A few dressed operators in place of all of T1 and T2: 8 electrons in 8 orbitals of the triplet [C]1CO1 with its C1–C2 bond stretched to 2.00 Å

The triplet C₂H₂O (SMILES [C]1CO1, with its heavy atoms numbered from the left), with its C1–C2 bond stretched from 1.43 to 2.00 Å. Bond lengths in Å: C1–O 1.27; C2–H5 1.09. We keep 8 electrons in 8 localized ROHF/6-31G orbitals of the triplet, and freeze the other 14. Filled in the mean field: 1 = σ(C1–O), 2 = σ(C2–H5), 3 = s(C1). Half filled: 4 = p(C2), 5 = p(C1). Empty: 6 = p′(C1), 7 = σ*(C2–H5), 8 = σ*(C1–O).

H = Σ h_pq E_pq + ½ Σ (pq|rs)(E_pq E_rs − δ_qr E_ps), where E_pq = a_p†a_q + b_p†b_q, and a and b annihilate up and down electrons. Our bounds are for this finite model, defined by these rounded integrals, with h_pq = h_qp, (pq|rs) = (qp|rs) = (rs|pq) and all others zero. Repulsion integrals under 10 were replaced by their mean field. All energies are in millihartree.
h11 = −4244, h22 = −2955, h33 = −3107, h44 = −2685, h55 = −2971, h66 = −3046, h77 = −2054, h88 = −2827, h12 = 44, h13 = −174, h17 = −41, h18 = −16, h23 = 6, h26 = 44, h27 = −276, h28 = 16, h36 = −56, h37 = −10, h38 = −135, h45 = 35, h67 = 54, h68 = −11, h78 = 11
(11|11) = 885, (11|22) = 256, (11|33) = 418, (11|44) = 348, (11|55) = 496, (11|66) = 505, (11|77) = 261, (11|88) = 724, (22|22) = 695, (22|33) = 180, (22|44) = 474, (22|55) = 203, (22|66) = 207, (22|77) = 646, (22|88) = 237, (33|33) = 627, (33|44) = 226, (33|55) = 537, (33|66) = 561, (33|77) = 182, (33|88) = 488, (44|44) = 538, (44|55) = 260, (44|66) = 263, (44|77) = 460, (44|88) = 311, (55|55) = 557, (55|66) = 524, (55|77) = 204, (55|88) = 521, (66|66) = 608, (66|77) = 210, (66|88) = 536, (77|77) = 653, (77|88) = 239, (88|88) = 674
(13|13) = 11, (15|15) = 17, (16|16) = 19, (18|18) = 174, (24|24) = 44, (27|27) = 158, (35|35) = 98, (36|36) = 102, (38|38) = 52, (47|47) = 26, (56|56) = 28, (58|58) = 34, (68|68) = 36
(11|17) = 38, (11|18) = −105, (11|26) = −13, (11|27) = 45, (11|38) = 82, (11|45) = 21, (11|78) = −13, (22|17) = −18, (22|18) = −30, (22|26) = 33, (22|27) = 13, (22|28) = −16, (22|36) = 17, (22|38) = 18, (22|45) = −10, (33|17) = 12, (33|18) = 93, (33|26) = −23, (33|27) = 26, (33|37) = 10, (33|38) = −55, (33|45) = −12, (44|18) = −45, (44|26) = 15, (44|27) = 106, (44|36) = 23, (44|38) = 27, (44|67) = 10, (44|68) = 12, (55|13) = 16, (55|17) = 16, (55|18) = 66, (55|26) = −19, (55|27) = 31, (66|13) = 19, (66|17) = 15, (66|18) = 82, (66|26) = −25, (66|27) = 34, (77|17) = −18, (77|18) = −30, (77|26) = 29, (77|27) = −13, (77|28) = −16, (77|36) = 18, (77|38) = 19, (77|68) = 10, (77|78) = 10, (88|17) = 29, (88|18) = −27, (88|26) = −16, (88|27) = 38, (88|38) = 43, (88|45) = 11
(13|18) = 26, (13|38) = 16, (14|58) = −10, (15|35) = 20, (15|58) = 17, (16|36) = 24, (16|68) = 22, (18|38) = −20, (18|45) = −23, (18|78) = 12, (24|47) = 29, (27|67) = 11, (35|58) = 26, (36|68) = 28

Can we bound the energy E of the lowest triplet to within 4 with a few well-chosen sums of cubic operators? The variational 2-RDM (two-electron reduced density matrix) lower bound, or bootstrap, is a semidefinite program. Its unknowns are the one- and two-body moments (expectation values), and it minimizes ⟨H⟩ under conditions that the true state meets. The moments that it finds, the minimizer, need not be those of any state. They can be taken real, and averaged over spin rotations and the changes of orbitals' signs that leave H unchanged. For an open shell, averaging over rotations makes the program smaller but the bound weaker. We start with the sum rules ⟨N⟩ = 8, ⟨E_pq N⟩ = 8⟨E_pq⟩ and ⟨S²⟩ = 2, and with ⟨O†O⟩ ≥ 0 for every O that removes two electrons (the P condition), adds two (Q) or moves one (G). The three-index conditions T1 and T2 are large, so we impose them only on a few chosen operators, such as eigenvectors of their matrices at the current minimizer. Each can give a separate inequality, or a row of a small matrix, which covers their combinations too. At each step we try further conditions, shortlist them by their results, and from that list keep the cheapest that meets the target, or else the cheapest that gains at least two thirds as much as the best.

For orbital 1, say, α1 = a1†a1, β1 = b1†b1, α1′ = 1 − α1, n1 = E11, m1 = 2 − n1, q1 = n1 − 1, S1 is its spin, and z1 and s1 project on zero and single occupation. A configuration lists the number of electrons in each orbital. The upper bound comes from a truncated configuration-interaction (CI) trial state, here multireference CISD (up to two electrons moved from 22210100 or 22201100), at −16057.33. Its main configurations, with their weights rounded down, are 22210100 93.7%, 22201100 2.0%, 22012100 1.7%, 20210120 0.72%, 22210010 0.61%, 02210102 0.37%. We build several such states with the help of full CI, which is affordable here, and pick one with a small error. Full CI also guides the search, by showing how much is left to gain. Numbers are computed in floating point unless they are called proved. Proved bounds are rounded outwards. Unproved energies and gains can be off by 1 in their last digit, as we round them so that they add up. Working uses the printed numbers, an expectation value given without working uses the unrounded moments, and a 0 may be a small number rounded.

Step 1. P, Q and G give −16074.75, which leaves a gap of 17.42. We show a few of the moments, rounded, in units of 10⁻³. We mostly pick ones that differ a lot from the trial state's, or that a test below depends on.
moment | meaning | trial state | minimizer
n5 | electrons in p(C1) | 58 | 191
q6 | excess electrons in p′(C1) | −6 | −87
s6 | p′(C1) singly occupied | 993 | 911
m3n5 | holes in s(C1) times electrons in p(C1) | 71 | 152
S5·S6 | spin correlation of p(C1) and p′(C1) | 5 | 31
E83 | an electron from s(C1) to σ*(C1–O) | 21 | 18
E53² | a pair from s(C1) to p(C1) | −258 | −325
Against the trial state, the minimizer changes the terms of H that move no electrons by +26.8. Among the others, it saves most on moving a pair from s(C1) to p(C1) (−6.6), then an electron from s(C1) to σ*(C1–O) (−5.8), then a pair from σ(C1–O) to σ*(C1–O) (−5.5).

Erdahl's T1 condition is ⟨O†O + OO†⟩ ≥ 0 for any sum O of products of three annihilators. The three-body terms cancel. T2 is like T1, but for products of a creator followed by two annihilators.
We count one eigenvector for each spin multiplet, and mark the quartets with a star. T1's lowest eigenvalues are −25, −13, −12, −9.3, −8.8, −7.9, −7.2, −7.1, −6.1. T2's lowest eigenvalues are −26, −22, −15, −14, −14, −12, −12, −12, −11. The lowest eigenvector of T2 begins 0.78 a3†a6b3 + 0.41 b3†b6b3 − 0.37 a3†b6a3 + 0.08 a8†a6b3 + 0.08 b8†b6b3. These terms carry 93% of its weight, and on their own give ⟨O†O + OO†⟩ = −16.

To find the numbered tests, we scan thousands of simple three-index inequalities at the minimizer, and pick a few that it breaks, favouring short ones with a large estimated gain.

(1) This tests the spins and occupations of s(C1), p(C1) and p′(C1) with the T1 operators u = a3a5b6 and v = a3b5a6, writing (u,v) for ⟨u†v + vu†⟩.
(u,u) = ⟨α3α5β6 + α3′α5′β6′⟩ = ⟨α3′ − α3′α5 − α3′β6 + α5β6⟩ = 43 − 37 − 29 + 22 = −1, which is already impossible
(v,v) = ⟨α3β5α6 + α3′β5′α6′⟩ = ⟨α3′ − α3′β5 − α3′α6 + β5α6⟩ = 43 − 39 − 22 + 22 = 4
(u,v) = ⟨−a5†b6†b5a6⟩ = 21
For O = u − v, (O,O) = −1 + 4 − 2(21) = −39, which is impossible. The trial state gives 1.7.

T2′ extends T2 by letting each of its two squares add its own single annihilators, on any of the same orbitals, to O. Three sets in braces give the orbitals for each of O's three factors. Eigenvectors halfway to the trial state are taken at the mean of its moments and the minimizer's.
A condition's cost is its number of Lagrange multipliers: one for an equation or inequality, and r(r + 1)/2 for each spin block with r rows, which makes 6304 for P, Q and G. Its gain is the rise in the bound when we add it and solve again.
To search for good orbitals for a type of condition, we estimate the gains of many choices, solve with up to three of the most promising, and list the best. Other candidates may just take the orbitals of a numbered test. In all we solve with 12 conditions, and list 11.
condition | cost | gain
lowest T1 eigenvector | 1 | 2.08
lowest T2 eigenvector | 1 | 2.38
(1) alone | 1 | 1.26
7 lowest T1 eigenvectors as separate inequalities | 7 | 2.81
7 lowest T2 eigenvectors as separate inequalities | 7 | 2.62
7 lowest T1 eigenvectors as one matrix | 28 | 3.30
7 lowest T1 eigenvectors halfway to the trial state as one matrix | 28 | 3.18
7 lowest T2 eigenvectors as one matrix | 28 | 2.80
T1 on {6}{3,8}{3,4,5,8} | 93 | 2.89
14 lowest T2 eigenvectors as one matrix | 105 | 3.33
T2′ on the commutators [H, a_p] | 300 | 0.13
We keep the lowest T2 eigenvector, and the gap falls to 15.04.

Step 2.
moment | meaning | trial state | minimizer
n5 | electrons in p(C1) | 58 | 195
q6 | excess electrons in p′(C1) | −6 | −102
s6 | p′(C1) singly occupied | 993 | 896
m3q6 | holes in s(C1) times excess electrons in p′(C1) | 0 | 31
E63² | a pair from s(C1) to p′(C1) | −1 | −56

T1's lowest eigenvalues are −22, −17, −16, −7.9, −7.2, −7.1, −6.3, −6.1, −6.1. T2's lowest eigenvalues are −18, −17, −13, −12, −12, −11, −11, −11, −11. The lowest eigenvector of T1 begins 0.71 b6a5b3 − 0.68 a6b5b3 + 0.08 b8a6b4 − 0.07 b8b6a4 − 0.06 b6a6b4. These terms carry 98% of its weight, and on their own give ⟨O†O + OO†⟩ = −19.

(2) This tests a diagonal element of T1 on s(C1) and p′(C1), with u = a3a6b6.
(u,u) = ⟨α3α6β6 + α3′α6′β6′⟩ = ⟨α3′ − α3′α6 − α3′β6 + α6β6⟩ = 38 − 27 − 26 + 1 = −14, which is impossible. The trial state gives 0.1.

Braces limit O to some orbitals.
condition | cost | gain
lowest T1 eigenvector | 1 | 1.49
T1 on {3,6} | 3 | 0.58
7 lowest T1 eigenvectors as separate inequalities | 7 | 1.85
7 lowest T2 eigenvectors as separate inequalities | 7 | 1.01
T1 on {5}{6}{3,8} | 13 | 1.26
7 lowest T1 eigenvectors as one matrix | 28 | 2.00
7 lowest T2 eigenvectors as one matrix | 28 | 1.07
7 lowest T2 eigenvectors in one matrix with those kept | 36 | 1.21
14 lowest T1 eigenvectors as one matrix | 105 | 2.56
14 lowest T2 eigenvectors as one matrix | 105 | 1.56
We keep the 7 lowest T1 eigenvectors as separate inequalities, and the gap falls to 13.19.

Step 3. The unit is now 10⁻⁴.
moment | meaning | trial state | minimizer
n5 | electrons in p(C1) | 577 | 1460
s6 | p′(C1) singly occupied | 9932 | 9353
z2 | σ(C2–H5) empty | 74 | 107
E81² | a pair from σ(C1–O) to σ*(C1–O) | −1207 | −1501
E42E74 | electrons from σ(C2–H5) to p(C2) and from p(C2) to σ*(C2–H5) | −503 | −777

T1's lowest eigenvalues are −87, −78, −73, −63, −58, −51, −49, −48, −45. T2's lowest eigenvalues are −155, −113, −103, −102, −93, −92, −87, −86, −78. The lowest eigenvector of T2 begins 0.72 a3†a4b3 − 0.37 a3†b4a3 + 0.35 b3†b4b3 + 0.18 a4†b4a4 − 0.16 a6†b6a4. These terms carry 84% of its weight, and on their own give ⟨O†O + OO†⟩ = 31, so the small terms are what makes it negative.

(3) This tests the amplitude for moving an electron from σ(C2–H5) to σ*(C2–H5) with the T2 operators u = b2†a2b4, v = b2†a4b7 and w = a7†a2a4.
(u,u) = ⟨α2β2′β4 + α2′β2β4′⟩ = ⟨α2′ − α2′β2′ − α2′β4 + β2′β4⟩ = 110 − 107 − 60 + 54 = −3, which is already impossible
(v,v) = ⟨β2′α4β7 + β2α4′β7′⟩ = ⟨1 − β2′ − α4 − β7 + β2′α4 + β2′β7 + α4β7⟩ = 10000 − 110 − 4860 − 149 + 60 + 108 + 68 = 5117
(w,w) = ⟨α2α4α7′ + α2′α4′α7⟩ = ⟨α4 − α2′α4 + α2′α7 − α4α7⟩ = 4860 − 54 + 108 − 76 = 4838
(u,v) = ⟨a4†b7†b4a2⟩ = −289
(u,w) = ⟨a7†b4†b2a4⟩ = −289
(v,w) = ⟨−a7†b7†b2a2⟩ = 949
For O = 20u + v + w, (O,O) = 400(−3) + 5117 + 4838 + 40(−289) + 40(−289) + 2(949) = −12467, which is impossible. The trial state gives 2700.

We solve with 12 conditions, and list 11.
condition | cost | gain
lowest T1 eigenvector | 1 | 0.11
(3) with any coefficients | 6 | 0.32
7 lowest T1 eigenvectors as separate inequalities | 7 | 0.47
7 lowest T2 eigenvectors as separate inequalities | 7 | 0.83
14 lowest T2 eigenvectors as separate inequalities | 14 | 0.91
7 lowest T1 eigenvectors as one matrix | 28 | 0.65
7 lowest T2 eigenvectors as one matrix | 28 | 0.89
7 lowest T2 eigenvectors in one matrix with those kept | 36 | 1.04
T1 on {1,6}{1,8}{1,3,8} | 101 | 0.69
7 lowest T1 eigenvectors in one matrix with those kept | 105 | 0.88
T2′ on the commutators [H, a_p] | 300 | 0.16
We keep the 7 lowest T2 eigenvectors as separate inequalities, and the gap falls to 12.36.

Step 4.
moment | meaning | trial state | minimizer
n5 | electrons in p(C1) | 577 | 1496
s6 | p′(C1) singly occupied | 9932 | 9294
m1n8 | holes in σ(C1–O) times electrons in σ*(C1–O) | 176 | 294
m3n8 | holes in s(C1) times electrons in σ*(C1–O) | 55 | 229
E81² | a pair from σ(C1–O) to σ*(C1–O) | −1207 | −1478
Against the trial state, the minimizer changes the terms of H that move no electrons by +18.8. Among the others, it saves most on moving a pair from σ(C1–O) to σ*(C1–O) (−4.7), then an electron from s(C1) to σ*(C1–O) (−4.0), then an electron from σ(C1–O) to σ*(C1–O) (−3.7).

T1's lowest eigenvalues are −67, −62, −59, −50, −48, −45, −43, −38, −38. T2's lowest eigenvalues are −100, −85, −72, −72, −69, −68, −66, −65, −61. The lowest eigenvector of T2 begins 0.59 a3†a6b3 + 0.30 b3†b6b3 − 0.28 a3†b6a3 − 0.26 a8†b8a6 + 0.18 a3†b3a2. These terms carry 62% of its weight, and on their own give ⟨O†O + OO†⟩ = 26.

(4) This tests the amplitude for moving an electron from σ(C1–O) to s(C1) with the T1 operators u = a1b1a8 and v = b1a3a8.
(u,u) = ⟨α1β1α8 + α1′β1′α8′⟩ = ⟨α8 + α1′β1′ − α1′α8 − β1′α8⟩ = 85 + 64 − 76 − 71 = 2
(v,v) = ⟨β1α3α8 + β1′α3′α8′⟩ = ⟨α8 + β1′α3′ − β1′α8 − α3′α8⟩ = 85 + 38 − 71 − 62 = −10, which is already impossible
(u,v) = ⟨a3†a1β1′ − a3†a1α8⟩ = 0 − 9 = −9
For O = u + v, (O,O) = 2 + (−10) + 2(−9) = −26, which is impossible. The trial state gives 15.9. Mixing in 26/41.9 ≈ 62% of the trial state would repair it, so alone it can close at most that much of the gap.

We solve with 11 conditions, and list 10.
condition | cost | gain
lowest T1 eigenvector | 1 | 0.11
(4) alone | 1 | 0.14
7 lowest T1 eigenvectors as separate inequalities | 7 | 0.72
7 lowest T2 eigenvectors as separate inequalities | 7 | 0.98
7 lowest T1 eigenvectors as one matrix | 28 | 0.97
7 lowest T2 eigenvectors as one matrix | 28 | 1.24
7 lowest T2 eigenvectors halfway to the trial state as one matrix | 28 | 1.44
7 lowest T1 eigenvectors in one matrix with those kept | 105 | 1.13
T1 on {1,5}{3,8}{1,3,8} | 115 | 0.70
7 lowest T2 eigenvectors in one matrix with those kept | 120 | 1.75
We keep the 7 lowest T2 eigenvectors halfway to the trial state as one matrix, and the gap falls to 10.92.

Step 5.
moment | meaning | trial state | minimizer
n5 | electrons in p(C1) | 577 | 1465
s6 | p′(C1) singly occupied | 9932 | 9401
m1m3 | holes in σ(C1–O) times holes in s(C1) | 5 | 140
m1n8 | holes in σ(C1–O) times electrons in σ*(C1–O) | 176 | 287
E81² | a pair from σ(C1–O) to σ*(C1–O) | −1207 | −1473

T1's lowest eigenvalues are −78, −62, −55, −51, −45, −43, −42, −41, −40. T2's lowest eigenvalues are −100, −93, −81, −78, −73, −70, −66, −66, −64. The lowest eigenvector of T2 begins 0.62 a3†a6b3 + 0.32 b3†b6b3 − 0.30 a3†b6a3 + 0.19 a3†a6b1 + 0.19 a1†a6b3. These terms carry 65% of its weight, and on their own give ⟨O†O + OO†⟩ = 10.

(5) This tests the amplitude for moving a pair from s(C1) to σ*(C1–O) with the T2 operators u = b3†a1b8, v = b3†a3b8 and w = a8†a1a3.
(u,u) = ⟨α1β3′β8 + α1′β3β8′⟩ = ⟨α1′ − α1′β3′ − α1′β8 + β3′β8⟩ = 77 − 36 − 68 + 32 = 5
(v,v) = ⟨α3β3′β8 + α3′β3β8′⟩ = ⟨α3′ − α3′β3′ − α3′β8 + β3′β8⟩ = 346 − 235 − 34 + 32 = 109
(w,w) = ⟨α1α3α8′ + α1′α3′α8⟩ = ⟨1 − α1′ − α3′ − α8 + α1′α3′ + α1′α8 + α3′α8⟩ = 10000 − 77 − 346 − 85 + 34 + 75 + 32 = 9633
(u,v) = ⟨−a3†a1 + a3†a1β3′ + a3†a1β8⟩ = −34 + (−16) + 7 = −43
(u,w) = ⟨a8†b8†b3a3⟩ = −414
(v,w) = ⟨−a8†b8†b3a1⟩ = −141
For O = 20u + 7v + w, (O,O) = 400(5) + 49(109) + 9633 + 280(−43) + 40(−414) + 14(−141) = −13600, which is impossible. The trial state gives 4932. So alone it can close at most 13600/18532 ≈ 73% of the gap.

We solve with 11 conditions, and list 10.
condition | cost | gain
(5) alone | 1 | 0.44
7 lowest T1 eigenvectors as separate inequalities | 7 | 0.26
7 lowest T2 eigenvectors as separate inequalities | 7 | 0.34
7 lowest T1 eigenvectors halfway to the trial state as one matrix | 22 | 0.67
7 lowest T1 eigenvectors as one matrix | 28 | 0.32
7 lowest T2 eigenvectors as one matrix | 28 | 0.45
7 lowest T2 eigenvectors halfway to the trial state as one matrix | 28 | 0.55
7 lowest T1 eigenvectors in one matrix with those kept | 105 | 0.51
T2 on {3,8}†{1,3}{3,8} | 126 | 0.69
7 lowest T2 eigenvectors in one matrix with those kept | 253 | 1.05
We keep the 7 lowest T2 eigenvectors in one matrix with those kept, and the gap falls to 9.87.

Step 6.
moment | meaning | trial state | minimizer
n5 | electrons in p(C1) | 577 | 1611
s6 | p′(C1) singly occupied | 9932 | 9158
z2 | σ(C2–H5) empty | 74 | 100
E81² | a pair from σ(C1–O) to σ*(C1–O) | −1207 | −1438
E42E74 | electrons from σ(C2–H5) to p(C2) and from p(C2) to σ*(C2–H5) | −503 | −726

T1's lowest eigenvalues are −87, −60, −49, −47, −46, −41, −39, −39, −35. T2's lowest eigenvalues are −96, −71, −64, −63, −59, −58, −56, −56, −54. The lowest eigenvector of T2 begins 0.64 a3†a6b3 + 0.36 b3†b6b3 − 0.28 a3†b6a3 − 0.21 a3†b3a2 − 0.19 b4†b5b3. These terms carry 70% of its weight, and on their own give ⟨O†O + OO†⟩ = 75.

(6) This tests the amplitude for moving an electron from σ(C2–H5) to σ*(C2–H5) with the T2 operators u = b2†a2a7 and v = b4†a2a4.
(u,u) = ⟨α2β2′α7 + α2′β2α7′⟩ = ⟨α2′ − α2′β2′ − α2′α7 + β2′α7⟩ = 102 − 100 − 98 + 98 = 2
(v,v) = ⟨α2α4β4′ + α2′α4′β4⟩ = ⟨α4 − α2′α4 + α2′β4 − α4β4⟩ = 4869 − 65 + 46 − 33 = 4817
(u,v) = ⟨−a7†b4†b2a4⟩ = 271
For O = 20u − v, (O,O) = 400(2) + 4817 − 40(271) = −5223, which is impossible. The trial state gives 3005. So alone it can close at most 5223/8228 ≈ 63% of the gap.

We solve with 11 conditions, and list 10.
condition | cost | gain
(6) alone | 1 | 0.15
7 lowest T1 eigenvectors as separate inequalities | 7 | 0.26
7 lowest T2 eigenvectors as separate inequalities | 7 | 0.31
7 lowest T1 eigenvectors halfway to the trial state as one matrix | 22 | 0.46
7 lowest T1 eigenvectors as one matrix | 28 | 0.30
7 lowest T2 eigenvectors as one matrix | 28 | 0.35
T2 on {1,8}†{6}{1,8} | 46 | 0.20
14 lowest T2 eigenvectors as one matrix | 92 | 1.09
7 lowest T1 eigenvectors in one matrix with those kept | 105 | 0.42
7 lowest T2 eigenvectors in one matrix with those kept | 435 | 0.58
We keep the 14 lowest T2 eigenvectors as one matrix, and the gap falls to 8.78.

We stop here, at our limit of six steps.

These six additions cost 388, and fall short of the target. Leaving out each addition in turn would lose 0.00, 2.17, 0.00, 0.00, 1.17 and 1.09. For comparison, P, Q and G would leave 6.08 with all of T1 at a cost of 15792, or 2.54 with all of T2′ at a cost of 164856.

For the member of the multiplet with Sz = S, which S₊ annihilates, instead of the average over rotations, P, Q and G alone would cost 18200 and leave an energy gap of 6.86.

For the conditions that we kept, the Lagrange multipliers write H as a constant plus terms with nonnegative expectation values (a sum-of-squares certificate, too long to print). Rounding them and the trial state, checking in exact arithmetic and rounding the result outwards proves −16066.11 ≤ E ≤ −16057.33.
Evaluating the certificate in the trial state shows where the remaining gap is, rounded so as to add up: 0.75 in P, 1.01 in Q, 4.32 in G, 0.23 in step 2's addition, 1.75 in step 5's addition and 0.72 in step 6's addition. The other conditions have under 0.01 each. Full CI gives −16058.71, so 1.38 of the gap is the trial state's own error.